Raising a lower bound with dressed operators: 9 electrons in 6 orbitals of CuOH⁺ with its O–H bond stretched to 1.10 Å

CuOH⁺, with its O–H bond stretched from 0.96 to 1.10 Å. It lies in the xy plane. We keep 9 electrons in 6 localized ROHF/def2-SVP orbitals of the doublet, and freeze the other 28. Filled in the mean field: 1 = σ(O–H), 2 = pz(O), 3 = d(Cu), 4 = d′(Cu). Half filled: 5 = p(O). Empty: 6 = σ*(O–H).

Let a_p and b_p remove an up and a down electron from orbital p, and E_pq = a_p†a_q + b_p†b_q. Then H = Σ h_pq E_pq + ½ Σ (pq|rs) (E_pq E_rs − δ_qr E_ps) is defined by these rounded integrals, with h_pq = h_qp and (pq|rs) = (qp|rs) = (rs|pq). Any others are set to zero. That can drop small repulsion integrals, apart from their mean field, which we add to h. With that and the rounding, this H is only a model of the active space. Energies are in millihartree.
h11 = −4906, h22 = −4756, h33 = −5135, h44 = −5099, h55 = −4819, h66 = −3522, h14 = −26, h15 = −26, h16 = −748, h34 = 8, h35 = −3, h36 = −29, h45 = 51, h46 = 36, h56 = −45
(11|11) = 819, (11|22) = 647, (11|33) = 284, (11|44) = 261, (11|55) = 628, (11|66) = 670, (22|22) = 777, (22|33) = 330, (22|44) = 303, (22|55) = 682, (22|66) = 521, (33|33) = 937, (33|44) = 925, (33|55) = 385, (33|66) = 254, (44|44) = 1013, (44|55) = 354, (44|66) = 236, (55|55) = 740, (55|66) = 507, (66|66) = 660
(12|12) = 56, (15|15) = 54, (16|16) = 173, (25|25) = 37, (26|26) = 22, (34|34) = 24, (35|35) = 66, (45|45) = 5, (56|56) = 22
(11|16) = 108, (11|35) = −90, (11|36) = −5, (11|45) = −17, (11|46) = 9, (11|56) = −7, (22|14) = 4, (22|15) = −8, (22|16) = 173, (22|34) = 6, (22|35) = −94, (22|36) = −5, (22|45) = −22, (22|46) = 5, (22|56) = 9, (33|13) = 7, (33|15) = 15, (33|16) = 46, (33|34) = −9, (33|35) = 145, (33|36) = 16, (33|45) = 15, (33|46) = −19, (33|56) = 10, (44|13) = 7, (44|15) = 13, (44|16) = 38, (44|34) = −10, (44|35) = 151, (44|36) = 17, (44|45) = 20, (44|46) = −22, (44|56) = 8, (55|14) = 4, (55|15) = −18, (55|16) = 168, (55|34) = 5, (55|35) = −93, (55|45) = −22, (55|56) = 6, (66|14) = −4, (66|15) = 6, (66|35) = −66, (66|36) = −5, (66|45) = −13, (66|46) = 11, (66|56) = −10
(12|25) = −4, (12|26) = 29, (13|15) = −11, (13|56) = −6, (14|16) = 4, (15|16) = −10, (15|36) = −6, (15|56) = 27, (16|35) = −31, (16|45) = −8, (16|56) = 10, (23|25) = −9, (34|45) = 5, (35|36) = 5, (35|45) = 10, (35|46) = −6, (36|56) = −5

E₀ is the lowest energy of this finite-basis H for 9 electrons with total spin 1/2. ⟨H⟩ is linear in the moments γ_pq = ⟨E_pq⟩ and Γ(pq|rs) = ⟨E_pq E_rs⟩ − δ_qr γ_ps, the spin-free one- and two-electron reduced density matrices (RDMs). As H is real, we can take the state to be real, with γ_pq = γ_qp and Γ(pq|rs) = Γ(rs|pq) = Γ(qp|sr). Minimizing ⟨H⟩ over all values of the moments that meet a chosen set of necessary conditions is a semidefinite program, and gives a lower bound (the variational 2-RDM method, or bootstrap).

Our operators are the excitations E_pq, the triplet excitations M_pq = √6 b_p†a_q, the singlet pairs S_pq = b_q a_p + b_p a_q, the triplet pairs T_pq = √6 a_q a_p, the hole pairs S† and T†, and c_p = √2 a_p and c†. The square roots only clear fractions. Averaging a state over all directions of its spin leaves γ and Γ unchanged, so we always do so, for trial states too. Then γ and Γ determine the averages of our operators' products. Normal ordering gives
⟨E_pq†E_rs⟩ = δ_pr γ_qs + Γ(qp|rs)
⟨M_pq†M_rs⟩ = 3δ_pr γ_qs − Γ(qp|rs) − 2Γ(qs|rp)
⟨S_pq†S_rs⟩ = Γ(pr|qs) + Γ(ps|qr)
⟨T_pq†T_rs⟩ = Γ(pr|qs) − Γ(ps|qr)
For holes, add 2δ_pq w_rs + 2δ_rs w_pq − δ_ps w_rq − δ_rq w_ps to each Γ(pq|rs), where w = δ − γ.

The N-representability conditions that we impose are:
- Sum rules, two for the number of electrons and one for the total spin: Σ γ_pp = 9, Σ_r Γ(pq|rr) = 8γ_pq and Σ Γ(pq|qp) = −24.
- Box bounds: 0 ≤ γ_pp ≤ 2, 0 ≤ Γ(pp|qq) ≤ 4, and any other γ is within ±1 and Γ within ±2.
- ⟨A†A⟩ ≥ 0 for each single operator A above.
- The square O†O has ⟨O†O⟩ ≥ 0 for every real combination O of the operators in a chosen basis, so that their moment matrix ⟨A†B⟩ is positive semidefinite. It has a block for each type of operator, and the constant 1 counts as type E. Complete blocks give the P (S, T), Q (S†, T†) and G (E, M) conditions.

This H is small enough to diagonalize, so we do that first. To make a trial state, we take the main kets of the exact lowest state, and optimize and round their amplitudes. This trial state, which we don't normalize, gives an upper bound. In its kets, pq creates the singlet pair a_p†b_q† + a_q†b_p†, pp creates a_p†b_p†, and a lone p creates a_p†.
ψ = 100|11 22 33 44 5⟩ − 10|22 33 44 66 5⟩ + 4|22 33 44 56 1⟩ − 2|16 22 44 55 3⟩ − |11 33 44 66 5⟩ + |16 22 33 44 5⟩ − |16 22 33 55 4⟩ + |22 33 44 66 1⟩
Its energy is U ≈ −26309.453, and its correlation energy, counted from its first ket, is 20. The orbitals hold 1.98, 2.00, 2.00, 2.00, 1.00 and 0.02 electrons. By the gap we mean U minus the lower bound, and by a gain or loss a rise or fall of the lower bound. We also solve with complete blocks beforehand, and use that bound and E₀ to judge our progress and decide when to stop.

We start with the operators that act only within orbitals {1, 6}, {2, 4} or {3, 5}:
Complete blocks: c, c†
Block E: 1, E11, E16, E22, E24, E33, E35, E42, E44, E53, E55, E61, E66
Block M: M11, M16, M22, M24, M33, M35, M42, M44, M53, M55, M61, M66
Block S: S11, S16, S22, S24, S33, S35, S44, S55, S66
Block S†: S11†, S16†, S22†, S24†, S33†, S35†, S44†, S55†, S66†
Block T: T16, T24, T35
Block T†: T16†, T24†, T35†
The bound is then −28214.

The solver's cost grows with the size of the moment matrix, so here we add dressed operators: fixed combinations of up to 7 terms, each of which takes only one row. To find candidates, we take the matrix that each block would have if it were complete, as 1 − θ times its value at the minimizer plus θ times its value in ψ. We search it for small submatrices with a negative eigenvalue, and round the lowest eigenvectors of the most promising. There are three ways to use each: imposing only its own square, adding it to the basis as one operator, so that it can mix with the others in its block, and adding each of its terms separately. Each way includes the one before. At each step we try each candidate as one operator, and keep the one that gains most. Afterwards we compare the three ways for the winner and a random sample of the others. Choices are made before rounding, and ties or very near ties are broken arbitrarily. Gains, losses and computed bounds follow from the rounded gaps, so a very small gain or loss shows as zero. Moments, matrix entries, weights and other diagnostics are each rounded from unrounded values, so they can disagree in the last digits, or show as zero when small. Numbers are computed in floating point unless they are called proved. Proved bounds are rounded outwards, and the windows between them come from the printed numbers, as do percentages. By the minimizer we mean the optimal moments, taken near their analytic centre if they aren't unique.

The dual solution is a certificate: it writes ⟨H⟩ as the bound plus nonnegative terms, such as weighted squares. A term's slack is its value in ψ, so the slacks add up to the gap and show where the bound, or ψ, falls short. In a tight certificate, an operator's square can therefore have a large weight only if the operator nearly annihilates ψ. A certificate's split into squares isn't unique, so squares that we quote in different places can come from different splits.

Step 1. The gap is 1905. We try 23 candidates, and show 6.
Slack in each block or other part of the certificate, leaving out any that rounds to zero: box bounds 1859, single operators 1, E 3, M 4, S† 2, c 15, c† 21.
The off-diagonal moments that lower the minimizer's energy most, relative to ψ, are Γ(22|45) = 2 (0.00 in ψ; coefficient −44 in ⟨H⟩, counting every term with this moment), Γ(45|55) = 2 (0.00 in ψ; coefficient −44 in ⟨H⟩) and Γ(44|46) = 2 (0.00 in ψ; coefficient −44 in ⟨H⟩).
The minimizer has Γ(33|36) = −2 (0.00 in ψ; coefficient 32 in ⟨H⟩) and Γ(33|34) = 2 (0.00 in ψ; coefficient −18 in ⟨H⟩). For A = S33†, B = S36† and C = S34†,
⟨A†A⟩ = 4 − 4γ33 + 2Γ(33|33) = 0.00
⟨A†B⟩ = −2γ36 + 2Γ(33|36) = −4.58, ⟨B†B⟩ = 2 − γ33 − γ66 + Γ(33|66) + Γ(36|63) = 0.06
⟨A†C⟩ = −2γ34 + 2Γ(33|34) = 3.94, ⟨B†C⟩ = −γ46 + Γ(33|46) + Γ(34|63) = 2.19, ⟨C†C⟩ = 2 − γ33 − γ44 + Γ(33|44) + Γ(34|43) = 0
So O = A + 0.9B − 0.8C has ⟨O†O⟩ = −18, against less than 0.1 in ψ.
θ | O | ⟨O†O⟩ | in ψ | gain from its square | as one operator | as separate terms
0 | E16 − 0.9 E66 + 0.8 E14 − 0.8 E15 + 0.8 E41 + 0.8 E56 + 0.8 E61 | −34 | 1.0 | 66 | 141 | 623
0.7 | E15 + E45 − E46 − 0.9 E11 − 0.9 E22 + 0.9 E33 + 0.8 E44 | −41 | 0.1 | 212 | 578 | 1114
0.7 | S56 − 0.8 S66 + 0.6 S16 − 0.6 S46 − 0.4 S11 − 0.4 S55 | −24 | 0.4 | 109 | 185 | 308
0.7 | S56 + 0.7 S16 − 0.7 S66 | −11 | <0.1 | 110 | 175 | 175
0 | S33† + 0.9 S36† − 0.8 S34† | −18 | <0.1 | 91 | 95 | 253
0.7 | T34† − T45† − 0.9 T46† + 0.8 T14† − 0.8 T15† − 0.7 T36† | −29 | <0.1 | 0 | 0 | 41
We keep E15 + E45 − E46 − 0.9 E11 − 0.9 E22 + 0.9 E33 + 0.8 E44. To see why E44 and E22 go together, note that E44|11 22 33 44 5⟩ = E22|11 22 33 44 5⟩. So this ket of ψ is annihilated by E44 − E22. Its square averages to 0.001 in ψ, against 4.0 for E44 alone.

Step 2. The gap is 1327. We try 25 candidates, and show 6.
The minimizer has Γ(14|55) = −2 (0.00 in ψ; coefficient 8 in ⟨H⟩) and Γ(15|54) = 2 (0.00 in ψ; coefficient 0 in ⟨H⟩). For A = T15† and B = T45†,
⟨A†A⟩ = 6 − 3γ11 − 3γ55 + Γ(11|55) − Γ(15|51) = 0.08
⟨A†B⟩ = −3γ14 + Γ(14|55) − Γ(15|54) = −4.11, ⟨B†B⟩ = 6 − 3γ44 − 3γ55 + Γ(44|55) − Γ(45|54) = 0
So O = A + B has ⟨O†O⟩ = −8.1, against 0.03 in ψ.
θ | O | ⟨O†O⟩ | in ψ | gain from its square | as one operator | as separate terms
0 | E15 − E45 − 0.8 E36 − 0.7 E35 − 0.7 E44 − 0.7 E53 + 0.6 E22 | −33 | 0.5 | 177 | 318 | 782
0 | M11 − M16 − M46 + M66 − 0.9 M51 + 0.8 M56 + 0.7 M65 | −126 | 3.8 | 245 | 324 | 480
0 | M46 + 0.9 M51 − 0.8 M11 − 0.8 M66 | −42 | 2.4 | 120 | 223 | 291
0 | M33 − M36 | −13 | <0.1 | 71 | 130 | 130
0 | T15† + T45† | −8.1 | 0.03 | 32 | 35 | 35
0.7 | T45† + 0.9 T15† − 0.5 T16† + 0.2 T56† | −11 | 0.1 | 34 | 34 | 40
We keep M11 − M16 − M46 + M66 − 0.9 M51 + 0.8 M56 + 0.7 M65. Since M56 takes an electron from the nearly empty σ*(O–H), it nearly annihilates ψ, and its square averages to only 0.031 there.

Step 3. The gap is 1003. We try 24 candidates, and show 5.
Off the diagonal, the energy is lowered most by Γ(35|44) = −0.29 (0.00 in ψ; coefficient 302 in ⟨H⟩), Γ(22|45) = 2 (0.00 in ψ; coefficient −44 in ⟨H⟩) and Γ(44|45) = −2 (0.00 in ψ; coefficient 40 in ⟨H⟩).
The minimizer has Γ(45|66) = 2 (0.00 in ψ; coefficient −26 in ⟨H⟩) and Γ(34|63) = −2 (0.00 in ψ; coefficient 0 in ⟨H⟩). For A = M33, B = M46 and C = M56,
⟨A†A⟩ = 3γ33 − 3Γ(33|33) = 0.25
⟨A†B⟩ = −Γ(33|46) − 2Γ(34|63) = 5.48, ⟨B†B⟩ = 3γ66 − 2Γ(44|66) − Γ(46|64) = 0
⟨A†C⟩ = −Γ(33|56) − 2Γ(35|63) = 6, ⟨B†C⟩ = −2Γ(45|66) − Γ(46|65) = −6, ⟨C†C⟩ = 3γ66 − 2Γ(55|66) − Γ(56|65) = 0.10
So O = A − B − C has ⟨O†O⟩ = −35, against less than 0.1 in ψ.
θ | O | ⟨O†O⟩ | in ψ | gain from its square | as one operator | as separate terms
0.7 | E15 − E45 − 0.8 E35 − 0.8 E36 − 0.7 E44 + 0.7 E66 + 0.6 E22 | −34 | 0.1 | 137 | 263 | 625
0 | M33 − M46 − M56 | −35 | <0.1 | 32 | 58 | 133
0 | S44† + S45† | −8.9 | 0 | 69 | 118 | 118
0 | T16 − 0.8 T15 − 0.6 T45 | −8.9 | 3.0 | 34 | 35 | 41
0.7 | T15† − 0.9 T16† + 0.9 T45† | −18 | <0.1 | 60 | 63 | 76
We keep E15 − E45 − 0.8 E35 − 0.8 E36 − 0.7 E44 + 0.7 E66 + 0.6 E22. Since E36 puts an electron into the nearly full d(Cu), it nearly annihilates ψ, and its square averages to only 0.0004 there.

Step 4. The gap is 740. We try 21 candidates, and show 6.
Terms with most slack, taking at most one from each block: 29(2 + Γ(33|36)) has 58; 25(2 + Γ(36|44)) has 50; 22(2 − Γ(46|55)) has 43.
Off the diagonal, the energy is lowered most by Γ(35|44) = −0.32 (0.00 in ψ; coefficient 302 in ⟨H⟩), Γ(15|55) = 1.90 (0.00 in ψ; coefficient −36 in ⟨H⟩), Γ(36|44) = −2 (0.00 in ψ; coefficient 34 in ⟨H⟩) and Γ(33|36) = −2 (0.00 in ψ; coefficient 32 in ⟨H⟩).
The minimizer has Γ(15|64) = −2 (0.00 in ψ; coefficient 0 in ⟨H⟩) and Γ(22|46) = 2 (0.00 in ψ; coefficient 10 in ⟨H⟩). For A = E15, B = E46, C = E22 and D = E33,
⟨A†A⟩ = γ55 + Γ(15|51) = 0.03
⟨A†B⟩ = Γ(15|64) = −2, ⟨B†B⟩ = γ66 + Γ(46|64) = 0.00
⟨A†C⟩ = Γ(15|22) = 1.85, ⟨B†C⟩ = Γ(22|46) = 2, ⟨C†C⟩ = γ22 + Γ(22|22) = 3.61
⟨A†D⟩ = Γ(15|33) = −1.86, ⟨B†D⟩ = Γ(33|46) = −2, ⟨C†D⟩ = Γ(22|33) = 3.54, ⟨D†D⟩ = γ33 + Γ(33|33) = 3.70
So O = A + B − 0.8C + 0.7D has ⟨O†O⟩ = −15, against 0.1 in ψ.
θ | O | ⟨O†O⟩ | in ψ | gain from its square | as one operator | as separate terms
0 | E15 + E46 + 0.9 E44 + 0.9 E51 − 0.8 E55 + 0.8 E64 − 0.7 E22 | −46 | 2.2 | 63 | 139 | 368
0 | E15 + E46 − 0.8 E22 + 0.7 E33 | −15 | 0.1 | 36 | 159 | 362
0 | M44 − M46 − M56 − 0.9 M65 + 0.8 M33 − 0.8 M55 − 0.8 M64 | −130 | 8.1 | 38 | 60 | 146
0.7 | M33 + 0.9 M44 + 0.8 M34 + 0.8 M43 − 0.8 M46 − 0.7 M36 | −78 | <0.1 | 85 | 103 | 329
0 | S66 − 0.8 S46 − 0.7 S45 + 0.4 S13 + 0.4 S15 | −22 | 1.0 | 18 | 26 | 151
0.7 | S46 − S66 + 0.8 S45 | −20 | 0.7 | 25 | 25 | 58
We keep E15 + E46 − 0.8 E22 + 0.7 E33. Note that E33|11 22 33 44 5⟩ = E22|11 22 33 44 5⟩. So this ket of ψ is annihilated by E33 − E22. Its square averages to 0.001 in ψ, against 4.0 for E33 alone.

Step 5. The gap is 581. We try 22 candidates, and show 5.
Slack by part: box bounds 524, single operators 2, E 26, M 22, S† 2, c 1, c† 4.
The minimizer has Γ(33|36) = −2 (0.00 in ψ; coefficient 32 in ⟨H⟩) and Γ(33|34) = 2 (0.00 in ψ; coefficient −18 in ⟨H⟩). For A = M33, B = M36 and C = M34,
⟨A†A⟩ = 3γ33 − 3Γ(33|33) = 0.21
⟨A†B⟩ = 3γ36 − 3Γ(33|36) = 6.88, ⟨B†B⟩ = 3γ66 − 2Γ(33|66) − Γ(36|63) = 0.01
⟨A†C⟩ = 3γ34 − 3Γ(33|34) = −6.04, ⟨B†C⟩ = 3γ46 − 2Γ(33|46) − Γ(34|63) = 0.71, ⟨C†C⟩ = 3γ44 − 2Γ(33|44) − Γ(34|43) = 0.21
So O = A − 0.8B + 0.7C has ⟨O†O⟩ = −20, against less than 0.1 in ψ.
θ | O | ⟨O†O⟩ | in ψ | gain from its square | as one operator | as separate terms
0 | E36 − 0.9 E45 − 0.8 E46 − 0.7 E66 | −13 | <0.1 | 45 | 203 | 203
0.7 | E36 − 0.8 E45 − 0.7 E22 + 0.7 E44 | −11 | <0.1 | 51 | 203 | 203
0 | M33 − 0.8 M36 + 0.7 M34 | −20 | <0.1 | 71 | 107 | 183
0 | S66 + 0.9 S13 + 0.8 S33 + 0.8 S56 − 0.7 S45 − 0.5 S34 | −29 | 5.2 | 8 | 12 | 109
0.7 | T46 + 0.8 T56 + 0.4 T36 − 0.4 T45 − 0.2 T34 | −11 | 0.8 | 12 | 12 | 36
We keep E36 − 0.9 E45 − 0.8 E46 − 0.7 E66. The operator E36 − 2 E46 puts an electron into the combination of orbitals φ3 − 2φ4 (where φ_p is orbital p), which already holds 2.00 electrons. So its square averages to 0 in ψ, against 0.00039 for E36 alone.

Step 6. The gap is 378. We try 25 candidates, and show 6.
Terms with most slack: 22(2 − Γ(11|56)) has 44; 20(2 − Γ(34|44)) has 40; 18(2 − Γ(33|34)) has 36.
Off the diagonal, the energy is lowered most by Γ(33|56) = −2 (0.00 in ψ; coefficient 20 in ⟨H⟩), Γ(34|44) = 2 (0.00 in ψ; coefficient −20 in ⟨H⟩) and Γ(16|56) = −2 (−0.01 in ψ; coefficient 20 in ⟨H⟩).
The minimizer has Γ(33|34) = 2 (0.00 in ψ; coefficient −18 in ⟨H⟩) and Γ(13|33) = −2 (0.00 in ψ; coefficient 14 in ⟨H⟩). For A = S33†, B = S13† and C = S34†,
⟨A†A⟩ = 4 − 4γ33 + 2Γ(33|33) = 0.00
⟨A†B⟩ = −2γ13 + 2Γ(13|33) = −4.06, ⟨B†B⟩ = 2 − γ11 − γ33 + Γ(11|33) + Γ(13|31) = 0.00
⟨A†C⟩ = −2γ34 + 2Γ(33|34) = 4.12, ⟨B†C⟩ = −γ14 + Γ(13|34) + Γ(14|33) = 1.98, ⟨C†C⟩ = 2 − γ33 − γ44 + Γ(33|44) + Γ(34|43) = 0
So O = A + 0.8B − 0.8C has ⟨O†O⟩ = −16, against less than 0.1 in ψ.
θ | O | ⟨O†O⟩ | in ψ | gain from its square | as one operator | as separate terms
0.7 | E14 + E22 + E34 + E41 + 0.9 E55 − 0.8 E33 − 0.8 E44 | −41 | 0.1 | 38 | 48 | 204
0 | M16 − 0.9 M46 − 0.8 M11 − 0.8 M41 − 0.8 M65 | −48 | 1.9 | 34 | 61 | 124
0.7 | M33 + 0.7 M34 + 0.7 M43 | −17 | <0.1 | 36 | 92 | 92
0 | S33† + 0.8 S13† − 0.8 S34† | −16 | <0.1 | 56 | 57 | 106
0.7 | T46 + 0.7 T56 + 0.6 T16 + 0.1 T14 | −4.3 | 0.15 | 5 | 8 | 24
0.7 | T16† − 0.9 T15† + 0.5 T14† − 0.4 T45† + 0.4 T46† | −10 | <0.1 | 19 | 33 | 97
We keep M33 + 0.7 M34 + 0.7 M43.

Step 7. The gap is 285.5. We try 24 candidates, and show 6.
Slack by part: box bounds 247, single operators 2, E 11, M 17, S 1, S† 1, c 3, c† 4.
The minimizer has Γ(22|56) = −2 (0.00 in ψ; coefficient 18 in ⟨H⟩), Γ(25|62) = 1.30 (0.00 in ψ; coefficient 0 in ⟨H⟩), Γ(22|55) = 2.26, Γ(22|66) = 0.11, Γ(25|52) = −1.13 and Γ(26|62) = −0.07. For O = T26 + 0.6 T25,
⟨O†O⟩ = [Γ(22|66) − Γ(26|62)] + 0.36[Γ(22|55) − Γ(25|52)] + 1.2[Γ(22|56) − Γ(25|62)] = 0.18 + 1.22 − 3.96 = −2.56, against 1.2 in ψ.
θ | O | ⟨O†O⟩ | in ψ | gain from its square | as one operator | as separate terms
0 | M16 − 0.9 M46 − 0.8 M11 − 0.8 M41 − 0.8 M65 | −48 | 1.9 | 34.2 | 60.8 | 123.6
0 | M31 − M33 | −12 | <0.1 | 27.4 | 27.4 | 27.4
0.7 | S66 + 0.7 S15 | −4.8 | 0.50 | 14.5 | 79.2 | 79.2
0 | T26 + 0.6 T25 | −2.6 | 1.2 | 1.9 | 2.0 | 4.3
0 | T46 + 0.8 T16 + 0.6 T56 − 0.4 T36 + 0.3 T14 | −6.0 | 0.65 | 3.7 | 5.3 | 29.4
0 | T14† + 0.8 T16† − 0.7 T13† − 0.5 T15† + 0.5 T46† + 0.4 T56† | −13 | 0.5 | 11.7 | 20.9 | 92.8
We keep S66 + 0.7 S15.

Step 8. The gap is 206.3. We try 25 candidates, and show 6.
Off the diagonal, the energy is lowered most by Γ(35|44) = −0.13 (0.00 in ψ; coefficient 302 in ⟨H⟩), Γ(33|56) = −2 (0.00 in ψ; coefficient 20 in ⟨H⟩), Γ(16|65) = −2 (0.00 in ψ; coefficient 20 in ⟨H⟩) and Γ(22|56) = −2 (0.00 in ψ; coefficient 18 in ⟨H⟩).
The minimizer has Γ(46|56) = 2 (0.00 in ψ; coefficient 0 in ⟨H⟩), Γ(44|55) = 2.68, Γ(45|54) = −1.34 and Γ(66|66) = 0.04. For O = S66 − 0.9 S45,
⟨O†O⟩ = 2Γ(66|66) + 0.81[Γ(44|55) + Γ(45|54)] − 3.6Γ(46|56) = 0.08 + 1.09 − 7.20 = −6.03, against 0.85 in ψ.
θ | O | ⟨O†O⟩ | in ψ | gain from its square | as one operator | as separate terms
0.7 | E11 − E22 − 0.7 E14 − 0.7 E34 − 0.7 E41 − 0.7 E43 | −21 | 0.1 | 16.4 | 53.3 | 86.6
0 | M13 − M33 | −12 | 0.1 | 27.3 | 27.5 | 27.5
0 | S66 − 0.9 S45 | −6.0 | 0.85 | 2.8 | 8.3 | 8.3
0.7 | S11† − S14† + 0.7 S46† + 0.5 S44† − 0.4 S56† | −19 | 0.2 | 20.9 | 28.8 | 49.4
0.7 | T56 + 0.6 T46 − 0.5 T16 − 0.2 T45 + 0.1 T14 | −5.0 | 0.24 | 2.5 | 4.3 | 11.5
0.7 | T14† − 0.9 T45† − 0.6 T13† + 0.6 T46† + 0.4 T56† | −14 | 0.5 | 5.2 | 5.2 | 40.6
We keep E11 − E22 − 0.7 E14 − 0.7 E34 − 0.7 E41 − 0.7 E43. Note that E11|11 22 33 44 5⟩ = E22|11 22 33 44 5⟩. So this ket of ψ is annihilated by E11 − E22. Its square averages to 0.043 in ψ, against 3.9 for E11 alone.

Step 9. The gap is 153.0. We try 21 candidates, and show 5.
Terms with most slack: 14(2 + Γ(13|33)) has 28; 14(2 + Γ(13|44)) has 28; 8.0(2 + Γ(14|16)) has 16.
Off the diagonal, the energy is lowered most by Γ(35|44) = −0.13 (0.00 in ψ; coefficient 302 in ⟨H⟩), Γ(33|56) = −2 (0.00 in ψ; coefficient 20 in ⟨H⟩), Γ(16|65) = −1.83 (0.00 in ψ; coefficient 20 in ⟨H⟩) and Γ(35|53) = −1.43 (−1.00 in ψ; coefficient 66 in ⟨H⟩).
The minimizer has Γ(13|44) = −2 (0.00 in ψ; coefficient 14 in ⟨H⟩) and Γ(14|43) = 2 (0.00 in ψ; coefficient 0 in ⟨H⟩). For A = T14† and B = T34†,
⟨A†A⟩ = 6 − 3γ11 − 3γ44 + Γ(11|44) − Γ(14|41) = 0.06
⟨A†B⟩ = −3γ13 + Γ(13|44) − Γ(14|43) = −4.12, ⟨B†B⟩ = 6 − 3γ33 − 3γ44 + Γ(33|44) − Γ(34|43) = 0
So O = A + B has ⟨O†O⟩ = −8.2, against less than 0.01 in ψ.
θ | O | ⟨O†O⟩ | in ψ | gain from its square | as one operator | as separate terms
0 | E22 + E34 + E43 − 0.9 E14 − 0.9 E41 − 0.8 E11 | −37 | 0.2 | 10.4 | 31.0 | 33.3
0 | M13 − M33 | −12 | 0.1 | 27.3 | 28.4 | 28.4
0 | M55 + 0.9 M46 + 0.9 M56 + 0.7 M64 + 0.7 M65 | −39 | 7.4 | 9.3 | 11.7 | 36.0
0 | T46 + T56 | −3.6 | 0.10 | 1.3 | 2.2 | 2.9
0 | T14† + T34† | −8.2 | <0.01 | 6.2 | 6.2 | 6.5
We keep E22 + E34 + E43 − 0.9 E14 − 0.9 E41 − 0.8 E11.

Step 10. The gap is 122.0. We try 22 candidates, and show 5.
The minimizer has Γ(12|25) = 2 (0.00 in ψ; coefficient −8 in ⟨H⟩) and γ55 = 1.48 (1.00 in ψ). For A = T12† and B = T25†,
⟨A†A⟩ = 6 − 3γ11 − 3γ22 + Γ(11|22) − Γ(12|21) = 0.03
⟨A†B⟩ = 3γ15 + Γ(12|25) − Γ(15|22) = 2.16, ⟨B†B⟩ = 6 − 3γ22 − 3γ55 + Γ(22|55) − Γ(25|52) = 0.02
So O = A − B has ⟨O†O⟩ = −4.3, against less than 0.01 in ψ.
θ | O | ⟨O†O⟩ | in ψ | gain from its square | as one operator | as separate terms
0.7 | E13 + E31 − 0.7 E11 − 0.7 E22 + 0.7 E33 + 0.7 E44 | −19 | <0.1 | 35.8 | 54.9 | 56.2
0 | M33 − 0.9 M13 − 0.9 M31 − 0.7 M11 | −32 | 0.1 | 12.4 | 27.6 | 27.7
0.7 | S66 − 0.6 S45 | −4.2 | 0.40 | 3.4 | 3.6 | 3.6
0 | T12† − T25† | −4.3 | <0.01 | 16.8 | 16.8 | 16.8
0.7 | T12† − 0.8 T25† + 0.5 T23† | −4.7 | <0.01 | 4.0 | 4.0 | 17.5
We keep E13 + E31 − 0.7 E11 − 0.7 E22 + 0.7 E33 + 0.7 E44. Note that E11|11 22 33 44 5⟩ = E44|11 22 33 44 5⟩. So this ket of ψ is annihilated by E11 − E44. Its square averages to 0.043 in ψ, against 3.9 for E11 alone.

Step 11. The gap is 67.1. We try 23 candidates, and show 6.
Terms with most slack: 8.0(2 − Γ(12|25)) has 16; the square of E22 + 0.89 E55 + 0.87 E11 − 4.74 + … with weight 166 has 9; the square of S16 − 0.24 S15 + 0.13 S22 + 0.07 S66 + … with weight 64 has 9.
Off the diagonal, the energy is lowered most by Γ(33|56) = −2 (0.00 in ψ; coefficient 20 in ⟨H⟩), Γ(35|44) = −0.12 (0.00 in ψ; coefficient 302 in ⟨H⟩) and Γ(35|53) = −1.41 (−1.00 in ψ; coefficient 66 in ⟨H⟩).
The minimizer has Γ(46|56) = 2 (0.00 in ψ; coefficient 0 in ⟨H⟩), Γ(44|55) = 2.81, Γ(45|54) = −1.41, Γ(45|56) = 2, Γ(46|55) = −0.01, Γ(55|66) = 0.15, Γ(56|65) = −0.08, Γ(56|66) = −0.07 and Γ(66|66) = 0.04. For O = S45 − S66 − 0.5 S56,
⟨O†O⟩ = [Γ(44|55) + Γ(45|54)] + 2Γ(66|66) + 0.25[Γ(55|66) + Γ(56|65)] − 4Γ(46|56) − [Γ(45|56) + Γ(46|55)] + 2Γ(56|66) = 1.40 + 0.08 + 0.02 − 8.00 − 1.99 − 0.14 = −8.63, against 1.0 in ψ.
θ | O | ⟨O†O⟩ | in ψ | gain from its square | as one operator | as separate terms
0 | E56 − 0.7 E46 − 0.6 E54 | −5.0 | 0.37 | 1.7 | 19.1 | 25.1
0.7 | E46 − E56 | −4.0 | 0.01 | 1.5 | 21.8 | 21.8
0.7 | M46 + 0.9 M56 + 0.7 M55 + 0.5 M65 + 0.3 M64 | −26 | 2.8 | 10.0 | 16.1 | 34.6
0 | S66 − 0.8 S45 | −5.4 | 0.68 | 3.4 | 3.7 | 3.7
0 | S45 − S66 − 0.5 S56 | −8.6 | 1.0 | 4.3 | 5.8 | 9.4
0 | T46 + T56 | −3.5 | 0.10 | 1.3 | 1.4 | 1.4
We keep E46 − E56.

Step 12. The gap is 45.3. We try 19 candidates, and show 6.
Terms with most slack: 8.0(2 − Γ(12|25)) has 16; the square of S15 + 0.76 S66 − 0.63 S22 + 0.61 S16 + … with weight 3.2 has 8.
Off the diagonal, the energy is lowered most by Γ(35|44) = −0.13 (0.00 in ψ; coefficient 302 in ⟨H⟩), Γ(16|55) = −0.09 (−0.02 in ψ; coefficient 336 in ⟨H⟩) and Γ(35|53) = −1.35 (−1.00 in ψ; coefficient 66 in ⟨H⟩).
The minimizer has Γ(45|56) = 2 (0.00 in ψ; coefficient 0 in ⟨H⟩) and Γ(15|46) = −2 (−0.01 in ψ; coefficient 0 in ⟨H⟩). For A = T56, B = T45 and C = T14,
⟨A†A⟩ = Γ(55|66) − Γ(56|65) = 0.13
⟨A†B⟩ = Γ(45|56) − Γ(46|55) = 2.07, ⟨B†B⟩ = Γ(44|55) − Γ(45|54) = 4.02
⟨A†C⟩ = Γ(15|46) − Γ(16|45) = −2.22, ⟨B†C⟩ = Γ(14|45) − Γ(15|44) = −0.12, ⟨C†C⟩ = Γ(11|44) − Γ(14|41) = 5.73
So O = A − 0.4B + 0.3C has ⟨O†O⟩ = −1.7, against 1.0 in ψ.
θ | O | ⟨O†O⟩ | in ψ | gain from its square | as one operator | as separate terms
0 | E46 − 0.8 E65 + 0.6 E45 + 0.6 E51 | −6.4 | 1.0 | 0.5 | 3.6 | 5.9
0.7 | E25 − 0.9 E21 − 0.8 E12 + 0.5 E52 | −7.0 | 0.27 | 21.2 | 21.2 | 22.5
0 | M46 + 0.6 M65 + 0.5 M55 − 0.2 M53 | −10 | 1.9 | 0.9 | 2.8 | 13.9
0.7 | S66 − 0.8 S45 + 0.5 S56 | −6.9 | 0.69 | 0.7 | 0.8 | 1.5
0 | T56 − 0.4 T45 + 0.3 T14 | −1.7 | 1.0 | 0.3 | 0.3 | 0.6
0 | T56 − 0.4 T45 | −0.88 | 0.51 | 0.3 | 0.3 | 0.4
We keep E25 − 0.9 E21 − 0.8 E12 + 0.5 E52.

If a square averages to −v at the minimizer, forcing it up to zero should raise the bound by about kv²/2, where k is its stiffness. A new operator often gains more than that, since it allows other squares too. One extra solve gives the stiffness of every square: 1/k = gᵀ(∇²Φ)⁻¹g, where g is the gradient of that average with respect to the independent moments, and Φ = −μ Σ log det is the interior-point solver's barrier, summed over the blocks and scalar inequalities, at the central path's point with μ = gap/200. These estimates can be a poor guide, so we leave them out at steps where box bounds account for much of the gap, and out of a step's table if that has an estimate far above the gap.

Step 13. The gap is 24.14. We try 25 candidates, and show 6.
The minimizer has Γ(15|46) = −2 (−0.01 in ψ; coefficient 0 in ⟨H⟩) and Γ(45|56) = 1.68 (0.00 in ψ; coefficient 0 in ⟨H⟩). For A = T56, B = T14 and C = T45,
⟨A†A⟩ = Γ(55|66) − Γ(56|65) = 0.13
⟨A†B⟩ = Γ(15|46) − Γ(16|45) = −2.23, ⟨B†B⟩ = Γ(11|44) − Γ(14|41) = 5.73
⟨A†C⟩ = Γ(45|56) − Γ(46|55) = 1.72, ⟨B†C⟩ = Γ(14|45) − Γ(15|44) = −0.04, ⟨C†C⟩ = Γ(44|55) − Γ(45|54) = 4.40
So O = A + 0.3B − 0.3C has ⟨O†O⟩ = −1.3, against 0.82 in ψ.
θ | O | ⟨O†O⟩ | in ψ | k | kv²/2 | gain from its square | as one operator | as separate terms
0 | E46 + 0.7 E51 − 0.5 E65 | −4.2 | 0.72 | 0.16 | 1.4 | 0.39 | 3.46 | 5.42
0 | E46 + 0.9 E51 | −3.2 | 0.78 | 0.10 | 0.51 | 0.19 | 4.03 | 4.03
0 | S66 − 0.8 S45 | −5.4 | 0.68 | 0.13 | 1.9 | 0.59 | 0.70 | 0.70
0 | S45† − 0.6 S66† − 0.5 S56† | −5.0 | 1.7 | 0.17 | 2.1 | 0.66 | 1.77 | 3.21
0 | T56 + 0.3 T14 − 0.3 T45 | −1.3 | 0.82 | 0.59 | 0.50 | 0.21 | 0.21 | 0.39
0 | T14† + 0.7 T56† | −2.4 | 1.4 | 0.16 | 0.46 | 0.18 | 0.21 | 0.52
We keep E46 + 0.9 E51.

Step 14. The gap is 20.11. We try 20 candidates, and show 4.
Slack by part: single operators 1.3, E 14.0, M 1.6, S 0.6, S† 1.4, T† 0.1, c† 1.1.
Terms with most slack: the square of E22 + 0.92 E55 + 0.88 E11 − 4.71 + … with weight 122 has 7.
The minimizer has Γ(22|33) = 2.99 (4.00 in ψ) and γ55 = 1.57 (1.00 in ψ). For A = S23† and B = S25†,
⟨A†A⟩ = 2 − γ22 − γ33 + Γ(22|33) + Γ(23|32) = 0
⟨A†B⟩ = −γ35 + Γ(22|35) + Γ(23|52) = 0.21, ⟨B†B⟩ = 2 − γ22 − γ55 + Γ(22|55) + Γ(25|52) = 0
So O = A − B has ⟨O†O⟩ = −0.42, against less than 0.001 in ψ.
θ | O | ⟨O†O⟩ | in ψ | k | kv²/2 | gain from its square | as one operator | as separate terms
0.7 | E12 − 0.8 E25 | −1.1 | 0.02 | 1.0 | 0.61 | 0.48 | 0.67 | 1.50
0.7 | S66 − 0.6 S45 + 0.3 S56 | −3.5 | 0.40 | 0.036 | 0.22 | 0.04 | 0.05 | 0.21
0 | S23† − S25† | −0.42 | <0.001 | 54 | 4.8 | 2.59 | 2.59 | 2.59
0 | T56 − 0.2 T45 | −0.14 | 0.15 | 1.5 | 0.01 | 0.00 | 0.00 | 0.00
We keep S23† − S25†.

Step 15. The gap is 17.52. We try 18 candidates, and show 4.
The minimizer has Γ(12|52) = 0.94 (0.00 in ψ; coefficient −8 in ⟨H⟩), γ22 = 1.62, γ55 = 1.48, Γ(11|22) = 3.17, Γ(12|21) = −1.59, Γ(22|55) = 2.20 and Γ(25|52) = −1.10. For O = M12 + 0.8 M25,
⟨O†O⟩ = [3γ22 − 2Γ(11|22) − Γ(12|21)] + 0.64[3γ55 − 2Γ(22|55) − Γ(25|52)] − 4.8Γ(12|52) = 0.11 + 0.73 − 4.51 = −3.67, against 0.07 in ψ.
θ | O | ⟨O†O⟩ | in ψ | k | kv²/2 | gain from its square | as one operator | as separate terms
0 | E12 − 0.8 E25 | −1.2 | 0.02 | 1.0 | 0.72 | 0.43 | 0.61 | 1.21
0.7 | E12 − 0.9 E25 − 0.6 E21 + 0.3 E52 | −2.5 | 0.11 | 0.18 | 0.56 | 0.34 | 0.56 | 1.44
0 | M12 + 0.8 M25 | −3.7 | 0.07 | 0.11 | 0.75 | 0.43 | 0.43 | 0.48
0 | T23† − T25† | −0.19 | <0.001 | 240 | 4.3 | 5.36 | 5.40 | 5.40
We keep T23† − T25†.

With 15 dressed operators, the bound is −26321.57 and the gap is 12.12. We stop here to keep the program small. The operators' squares alone would leave a gap of 1184, and their separate terms (27 new operators) would leave 8.84.
For comparison, a greedy search with up to 15 plain operators picks these, with the gap after each: E45 → 1421; E46 → 1101; E15 → 791; E36 → 545; E56 → 311; E34 → 192.1; E14 → 112.6; E31 → 58.3; S15† → 37.8; M15 → 20.56; S34† → 16.55; E51 → 13.63; E54 → 12.17; E41 → 10.30; E13 → 9.05.

Completing every block, which gives all of P, Q and G, would leave a gap of 2.450. Adding the T1 and T2 conditions as well, ⟨O†O + OO†⟩ ≥ 0 for every cubic O, would leave 0.410.

The sum-of-squares certificate for the conditions that we chose, rounded to rational numbers and verified in exact arithmetic, proves E₀ ≥ −26321.58. These are some of its main squares:
weight | operator | slack
302 | E11 + 0.92 E66 − 0.61 E35 − 4.67 + … | 0.4
232 | E16 + 0.3 E22 + 0.29 E55 − 0.67 + … | 1.3
149 | M16 + 0.19 M66 − 0.11 M22 − 0.11 M61 + … | 1.0
40 | E45 + 0.74 E44 + 0.58 E36 − 2.74 + … | 0.8
31 | E45 − 0.68 E36 − 0.61 E66 − 0.6 E11 + … | 0.5
26 | S66 − 0.22 S16 + 0.12 S15 + 0.11 S11 + … | 0.3

With the trial state, we have proved −26321.58 ≤ E₀ ≤ −26309.45, a window of 12.13, or 61% of ψ's correlation energy. Our earlier diagonalization gave E₀ ≈ −26309.82, so the lower bound is off by 11.76 and the upper by 0.37.